One proton and two neutrons in the 0d5/2 shell with a schematic force: bounds on the lowest I = 7/2, T = 1/2 level

One proton and two neutrons occupy one j = 5/2 orbit, a finite basis of 12 states. In MeV,
H = −3 n₀ − 2 n₁ − n₂ − 2 n₃ − n₄,
where n_J counts the pairs of angular momentum J = 0, …, 5 (isospin 1 for even J, 0 for odd). Bound E, the lowest of the two levels with total spin I = 7/2 and isospin T = 1/2.

After allowing for any numerical error, bounds are rounded outwards (lower ones down, upper ones up). The percentage comes from the printed numbers.

⟨H⟩ depends only on the mean n_J ≥ 0, so minimizing it under any conditions that every state obeys bounds E from below. There are 3·2/2 = 3 pairs, so E ≥ 3·(−3) = −9. Written as a sum over pairs, T² fixes Y = n₀ + n₂ + n₄ at T(T + 1)/2 + 3·3·1/8 = 3/2. Likewise I² fixes X = 2 n₁ + 6 n₂ + 12 n₃ + 20 n₄ + 30 n₅ at I(I + 1) + 3·1·j(j + 1) = 63/4 + 105/4 = 42. These sum rules give −5.100, at n₀ = 3/10, n₃ = 3/2 and n₄ = 6/5.

The square of the rank-k multipole operator (k = 2, …, 5) can't be negative. Recoupled into pairs, it is G_k = 3 + 2 Σ R_k(J) n_J ≥ 0, with R_k(J) = −6(−1)^J{5/2 5/2 J; 5/2 5/2 k} (a 6j symbol). The isovector one (k ≥ 1) is G′_k = 9 + 2 (Σ_(J even) − 3 Σ_(J odd)) R_k(J) n_J ≥ 0. The SO(5) quasi-spin Casimir gives n₀ = [(3 − v)(15 − v)/4 + t(t + 1) − 3/4]/6 at seniority v and reduced isospin t. State counting allows (v, t) = (3, 1/2), so n₀ = 0.

Of these 10 inequalities the minimum violates one. Each step imposes the violated one that raises the bound most.
1. Imposing n₀ ≤ 0 gives E ≥ −4.5000, at n₂ = 3/7, n₃ = 3/2 and n₄ = 15/14.
Now all 10 hold. The linear program's multipliers give a certificate, in which no term after the first is negative in this sector. Using Σ n_J = 3,
H = −4.5 + 2 n₅ + 2 (−n₀) + (Y − 3/2) ≥ −4.5.
Leaving out one group at a time, the linear program falls to −5.100 without seniority, and can spare the G′_k, the even-rank G_k or the odd-rank G_k.

Trial states in this sector bound E from above. One of greatest G₂, with n_J ≈ 0, 0.50, 1.28, 0.05, 0.22, 0.94, gives E ≤ −2.613. The best I = 7/2, T = 1/2 vector in 6 determinants (5 ms), with n_J ≈ 0, 0.51, 0.06, 0.99, 1.44, 0, gives E ≤ −4.4999. Before rounding, the best vector is within 10⁻⁶ MeV of the linear program (<1 ms), so −4.5000 ≤ E ≤ −4.4999 MeV. The sum rules alone fell short by 20% of the 3 MeV spread of the pair energies.